The mixture A₃B₂ in a one-dimensional trap, with contact forces

Three bosons A of mass 1 and two bosons B of mass 2 move in ℝ, each with p²/2m + ½mx² (ħ = ω = 1). A pair at distance r has V = 0.5δ(r) for AA, V = −δ(r) for AB and V = −0.5δ(r) for BB. E is the ground-state energy.

Bounds, including those on the pairs' levels, are rounded outwards (lower ones down, upper ones up). The gap and percentages come from the printed numbers.

The total mass is 3 + 4 = 7. Post's identity makes H − 1/2 a sum of pair terms ½wp² + ½kr² + V, with k = mm′/7 and w = (m + m′)²/(7mm′). For gδ(r) the lowest level is η√(wk), where 2Γ(¾ − η/2)/Γ(¼ − η/2) = −γ and γ = g/(w³k)^¼.
pair | number | k | w | √(wk) | γ | η | level ≥
AA | 3 | 1/7 | 4/7 | 0.2857 | 1.2374 | 0.9503 | 0.2715
AB | 6 | 2/7 | 9/14 | 0.4286 | −1.90516 | −1.7521 | −0.7510
BB | 1 | 4/7 | 4/7 | 0.5714 | −0.8750 | −0.2012 | −0.1150
So E ≥ 0.5 + 3 × 0.2715 − 6 × 0.7510 − 0.1150 = −3.3065.

The internal kinetic energy of A₃ and B₂ can be reshared, since any normalized mix of pᵢ − P/N, pⱼ − P′/N′ and two species' relative momentum is conjugate to r, with P and P′ their total momenta. A share s from N bosons of total mass M gives like pairs w = 4s/M, and n unlike pairs √w = Σ√(s(N − 1)²/Mn) + √((M + M′)²/7MM′n). A gives 0.09 (was 3/7) to AA and 0.91 (was 4/7) to AB; B gives 0.62 (was 3/7) to AB and 0.38 (was 4/7) to BB (20 ms to optimize).
pair | w, rounded down | √(wk) | γ | η | level ≥
AA | 0.09 × 4/3 ≥ 0.12000 | 0.13093 | 3.989 | 1.25262 | 0.1640
AB | [√(0.91 × 2/9) + √(0.62 × 1/24) + √(7/72)]² ≥ 0.85049 | 0.4929 | −1.54442 | −1.1044 | −0.5444
BB | 0.38 × 1 ≥ 0.38000 | 0.4660 | −1.1882 | −0.5779 | −0.2694
Now E ≥ 0.5 + 3 × 0.1640 − 6 × 0.5444 − 0.2694 = −2.5438.

From above take exp(−½Σar²), with a = 0.087 for AA, 0.85 for AB and 1.3 for BB. A pair has ⟨r²⟩ = (1/2)R and ⟨δ⟩ = 1/√(πR), where R is its resistance in a network of conductances a. Modes within A have stiffness 3 × 0.087 + 2 × 0.85 = 1.961 and within B have stiffness 3 × 0.85 + 2 × 1.3 = 5.15. Energies are rounded up.
pair | R | (1/4)a(1/m + 1/m′) | (1/4)kR | ⟨V⟩ | all such pairs
AA | 2/1.961 ≈ 1.020 | 0.0435 | 0.0365 | 0.2794 | 1.0782
AB | (2/3)/1.961 + (1/2)/5.15 + 1/5.100 ≈ 0.6331 | 0.3188 | 0.0453 | −0.7090 | −2.0694
BB | 2/5.15 ≈ 0.38835 | 0.3250 | 0.0555 | −0.4526 | −0.0721
With the centre of mass, E ≤ −0.5633.

So −2.5438 ≤ E ≤ −0.5633. The gap 1.9805 is 36% of the trial state's Σ|⟨V⟩| = 5.54, and resharing closed 28% of Post's. Gaussians of the unrounded widths overshoot the reshared levels by totals of 0.5439 for AA, 1.2992 for AB and 0.1169 for BB, leaving 0.0205 for the trial state's extra kinetic energy and rounding. Attraction wins, as E is below the free 2.5. Without the trap this state has internal energy −1.500 or less, so some of the atoms bind by themselves.

Changing only AB gives:
V for AB | A's share to AB | Post | reshared | upper
δ(r) | 0.64 | 3.952 | 3.980 | 5.047
−0.5δ(r) | 0.79 | 0.460 | 0.557 | 1.292
−2δ(r) | 0.983 | −17.424 | −12.746 | −6.357